Moment hierarchy for a Kitaev–Heisenberg-type model on the star lattice, K = (1, 1), J = 1

Spins 1/2 with Pauli matrices σ = (X, Y, Z) sit on the infinite star lattice (3.12²). Its 2D cell has 18 sites (A1 to A18), and A16(1,−1) is A16 shifted by (1,−1) cells. Each cell's 27 bonds form two symmetry classes:
class 1, K₁ = 1: x-bonds A1–A10, A3–A4, A7–A12, A9–A13, A11–A17, A14–A16; y-bonds A1–A2, A3–A5, A6–A12, A8–A9, A11–A18, A14–A15; z-bonds A2–A10, A4–A5, A6–A7, A8–A13, A15–A16, A17–A18 (making triangles)
class 2, K₂ = 1: x-bonds A2–A6, A5–A8, A15–A18; y-bonds A4–A16(1,−1), A7–A13(0,1), A10–A17(1,0); z-bonds A1–A3, A9–A11, A12–A14 (making dimers)
H = Σ K σᵞᵢσᵞⱼ + J Σ σᵢ·σⱼ counts each bond once, with J = 1. Here γ is the bond's own axis. Bound the ground-state energy per site, e.

Bounds and proved ranges are rounded outwards (lower ends down, upper ends up). Gaps and percentages come from the printed numbers.

Let k₁, k₂ be the means of ⟨σᵞσᵞ⟩ over each class and c₁, c₂ those of ⟨σ·σ⟩ over each class. Then e = k₁ + 0.5 k₂ + c₁ + 0.5 c₂. A symmetry that permutes the bonds' axes permutes X, Y and Z with them, by a rotation that includes time reversal if the permutation is odd. One bond is diagonal in Bell states, with levels −4, 0, 2, 2. Term by term, e ≥ −(3/2) × 4 = −6.0000.

Any state bounds e from above. These repeat a unit along the given cell vectors, perhaps with commuting or disjoint gates on top, so that interval arithmetic can evaluate them on the infinite lattice.
optimized unit | repeated by | e ≤
18 unentangled spins | (1,0) (0,1) | −1.5 + 10⁻⁶
18 spins with 27 commuting gates exp(−iθSᶻSᶻ), one a bond, in local axes | (1,0) (0,1) | −2.2043
one 12-site and one 6-site cluster | (1,0) (0,1) | −2.1498
one 12-site and one 6-site cluster joined by three 4-site and two 3-site gates | (1,0) (0,1) | −2.4010

The matrix ⟨P†Q⟩ over any list of operators is positive semidefinite in every state. A ground state averaged over symmetries keeps its energy, so entries can be equated under translations and 36 point operations, and many vanish or coincide by spin symmetries and time reversal. Optimizing over the remaining entries, or moments, is a semidefinite program, whose dual certificate is verified in interval arithmetic. The list is centred on A1, with 1 included, and reach is the sum of an operator's sites' distances from the centre, in bonds. For example, with A1, A10, A2, A3 as sites 0 to 3, the matrix's real part includes
P \ Q | X₀ | X₁ | X₂ | iZ₀Y₂ | iZ₀Y₃
X₀ | 1 | k₁ | ⟨X₀X₂⟩ | k₁ | ⟨Y₀Y₃⟩
X₁ | k₁ | 1 | ⟨X₀X₂⟩ | 0 | 0
X₂ | ⟨X₀X₂⟩ | ⟨X₀X₂⟩ | 1 | −⟨X₀X₂⟩ | 0
iZ₀Y₂ | k₁ | 0 | −⟨X₀X₂⟩ | 1 | ⟨Y₂Y₃⟩
iZ₀Y₃ | ⟨Y₀Y₃⟩ | 0 | 0 | ⟨Y₂Y₃⟩ | 1

rung | operators added (how many) | moments | e ≥ | relative gap to −2.4010 | uncertified k₁, k₂, c₁, c₂ | seconds
1 | X, Y, Z to reach 1 (12); H's own bond strings to reach 1 (9) | 7 | −2.8626 | 19% | −0.46, −0.65, −1.00, −2.16 | <0.1
2 | X, Y, Z to reach 5 (102); H's own bond strings to reach 6 (51) | 281 | −2.8610 | 19% | −0.45, −0.68, −0.96, −2.22 | <0.1
3 | other Pauli strings on bonds to reach 4 (54) | 364 | −2.6660 | 11% | −0.43, −0.62, −0.90, −2.05 | 0.2
4 | products of spins two steps apart to reach 3 (72) | 706 | −2.6377 | 9.9% | −0.39, −0.67, −0.84, −2.15 | 0.3
5 | three-spin products to reach 2 (81) | 1273 | −2.6078 | 8.6% | −0.37, −0.70, −0.76, −2.25 | 1
6 | X, Y, Z to reach 6 (144); H's own bond strings to reach 9 (117); other Pauli strings on bonds to reach 8 (162); products of spins two steps apart to reach 4 (126); three-spin products to reach 6 (432) | 6982 | −2.5553 | 6.4% | −0.35, −0.71, −0.72, −2.26 | 92
Three-spin products live on connected triples.

Starting from rung 5's −2.6078, each group of operators is either dropped or extended by one shell, and the extensions' gains were used to choose rung 6:
operators | e ≥ if dropped | next reach (how many) | moments | e ≥ if extended
X, Y, Z | −2.6396 | 6 (144) | 1663 | −2.6025
H's own bond strings | −2.6087 | 7 (75) | 1516 | −2.6018
other Pauli strings on bonds | −2.6395 | 5 (90) | 1483 | −2.5913
products of spins two steps apart | −2.6278 | 4 (126) | 1660 | −2.6045
three-spin products | −2.6377 | 3 (189) | 1504 | −2.5858
Of the extensions that were run, that of three-spin products gains most, 0.022 or 11% of that rung's gap.

Rung 6 raises the −6.0000 found by hand to −2.5553, with a separate certificate that isn't printed. So −2.5553 ≤ e ≤ −2.4010, which is 0.9010 to 1.0553 below the unentangled state's −1.5. Minimizing and maximizing a mean under rung 5 and e ≤ −2.4010 bounds it too.
symmetry-averaged mean | rung 6, uncertified | best trial state | proved range
k₁ | −0.347 | −0.317 | −0.540 to −0.098
k₂ | −0.714 | −0.698 | −0.938 to −0.389
c₁ | −0.722 | −0.602 | not run
c₂ | −2.259 | −2.265 | −2.833 to −1.503

At other values of J, rung 5 and a state with commuting gates, its repeating unit and angles chosen afresh for each row, give these bounds, beside the rung's uncertified means:
J | e ≥ | e ≤ | relative gap | k₁ | k₂ | c₁ | c₂
0.25 | −1.2187 | −1.0470 | 16% | −0.45 | −0.65 | −0.70 | −2.14
0.5 | −1.6723 | −1.4212 | 18% | −0.41 | −0.68 | −0.74 | −2.21
0.75 | −2.1376 | −1.8099 | 18% | −0.39 | −0.69 | −0.76 | −2.23
1.25 | −3.0807 | −2.6007 | 18% | −0.36 | −0.71 | −0.77 | −2.26
1.5 | −3.5553 | −2.9983 | 19% | −0.34 | −0.72 | −0.77 | −2.26
2 | −4.5077 | −3.7967 | 19% | −0.33 | −0.73 | −0.78 | −2.27